Charge transfer with five strictly correlated electrons on 6 sites of a simple cubic lattice

A finite lattice model has five electrons, at most two per site. The sites are A (1,1,0), B (0,0,1), C (1,0,1), D (0,1,1), E (1,1,1), F (0,0,2). The Coulomb pair energy 120/r is rounded to w = 120, 85, 69, 49 at squared distances r² = 1, 2, 3, 6. A pair on one site has w = 180. For 0 ≤ x ≤ 1 the mean occupations are ρ = A 1.9 − x, B 0.2 + x, C 0.2 + x, D 2 − x, E 0.5, F 0.2. A plan is a mixture of configurations (lists of occupied sites) with these means, and V(x) is the least mean repulsion of any plan.

The pair energies are
    A   B   C   D   E   F
A 180  69  85  85 120  49
B     180 120 120  85 120
C         180  85 120  85
D             180 120  85
E                 180  69
F                     180

Lower bounds. For a potential u on the sites, let c be the least of repulsion minus summed u over the 126 configurations. Averaging over a plan gives V(x) ≥ c + Σ u_i ρ_i(x), a line of slope u_B + u_C − u_A − u_D. Each u below is optimal at the stated x, and a configuration that attains c is in brackets.
1. At x = 0, u = (186, 110, 72, 237, 212, 0) has c = 1078 − 956 = 122 (AABDD) and Σuρ = 969.8 − 241x, so V ≥ 1091.8 − 241x.
2. At x = 1, u = (4, 150, 131, 131, 106, 0) has c = 1053 − 566 = 487 (ABBCD) and Σuρ = 378.8 + 146x, so V ≥ 865.8 + 146x.
3. Lines 1 and 2 cross at x ≈ 0.58, where u = (131, 125, 87, 182, 157, 0) has c = 983 − 656 = 327 (AABCD) and Σuρ = 733.8 − 101x, so V ≥ 1060.8 − 101x.
4. Lines 1 and 3 cross at x ≈ 0.22, where u = (131, 106, 72, 182, 161, 0) has c = 1053 − 711 = 342 (AABDE) and Σuρ = 729 − 135x, so V ≥ 1071 − 135x.
5. Lines 2 and 3 cross at x ≈ 0.79, where u = (80, 125, 87, 131, 106, 0) has c = 983 − 503 = 480 (AABCD) and Σuρ = 509.4 + x, so V ≥ 989.4 + x.
6. Lines 1 and 4 cross at x ≈ 0.20, where u = (182, 106, 72, 233, 212, 0) has c = 1053 − 915 = 138 (AABDE) and Σuρ = 953.4 − 237x, so V ≥ 1091.4 − 237x.
7. Lines 2 and 5 cross at x ≈ 0.85, where u = (80, 150, 131, 131, 106, 0) has c = 983 − 572 = 411 (AABCD) and Σuρ = 523.2 + 70x, so V ≥ 934.2 + 70x.

Upper bounds. At both ends, and wherever the highest line changes, a plan attains it:
x = 0: 0.4 AADDE + 0.2 AACDD + 0.2 AADDF + 0.1 AABDD + 0.1 ABDDE costs 0.4·1180 + 0.2·1040 + 0.2·968 + 0.1·1078 + 0.1·1104 = 1091.8.
Lines 1 and 6, x = 0.4/4 = 0.1: 0.3 AACDD + 0.2 AADDE + 0.2 AADDF + 0.2 ABDDE + 0.1 AABDE costs 0.3·1040 + 0.2·1180 + 0.2·968 + 0.2·1104 + 0.1·1053 = 1067.7.
Lines 6 and 4, x = 20.4/102 = 0.2: 0.4 AACDD + 0.2 AABDE + 0.2 ABDDE + 0.1 AADDF + 0.1 ADDEF costs 0.4·1040 + 0.2·1053 + 0.2·1104 + 0.1·968 + 0.1·998 = 1044.
Lines 4 and 3, x = 10.2/34 = 0.3: 0.5 AACDD + 0.2 ABDDE + 0.2 ABDEF + 0.1 AABDE costs 0.5·1040 + 0.2·1104 + 0.2·922 + 0.1·1053 = 1030.5.
Lines 3 and 5, x = 71.4/102 = 0.7: 0.4 ABCDE + 0.2 AABCD + 0.2 ABCDD + 0.1 ABDEF + 0.1 ACDDF costs 0.4·1009 + 0.2·983 + 0.2·1034 + 0.1·922 + 0.1·909 = 990.1.
Lines 5 and 7, x = 55.2/69 = 0.8: 0.5 ABCDE + 0.2 ABCDD + 0.2 ABCDF + 0.1 AABCD costs 0.5·1009 + 0.2·1034 + 0.2·903 + 0.1·983 = 990.2.
Lines 7 and 2, x = 68.4/76 = 0.9: 0.5 ABCDE + 0.2 ABCDF + 0.1 ABBCD + 0.1 ABCCD + 0.1 ABCDD costs 0.5·1009 + 0.2·903 + 0.1·1053 + 0.1·1034 + 0.1·1034 = 997.2.
x = 1: 0.4 ABCDE + 0.2 ABCCD + 0.2 ABCDF + 0.1 ABBCD + 0.1 BBCDE costs 0.4·1009 + 0.2·1034 + 0.2·903 + 0.1·1053 + 0.1·1155 = 1011.8.
Mixing neighbouring plans attains it in between, so V is exact throughout. Its greatest sag below its end-to-end chord is 45.7, and relative to that the largest gap was 111% with 2 lines, 20% with 3 or 4 and 7.9% with 5 or 6.

At a kink two potentials are optimal, so their difference stops a combination of counts n from fluctuating:
x | slope | in every optimal plan
0.1 | −241 → −237 | n(CEF) = 1
0.2 | −237 → −135 | n(BCF) = 1
0.3 | −135 → −101 | 19n(B) + 15n(C) − 4n(E) = 15, and also n(BC) = 1
0.7 | −101 → 1 | n(BCF) = 2
0.8 | 1 → 70 | 44n(C) + 25n(B) = 69
0.9 | 70 → 146 | n(A) = 1
For any bias b between −237 and −135, V(x) − bx is least at x = 0.2.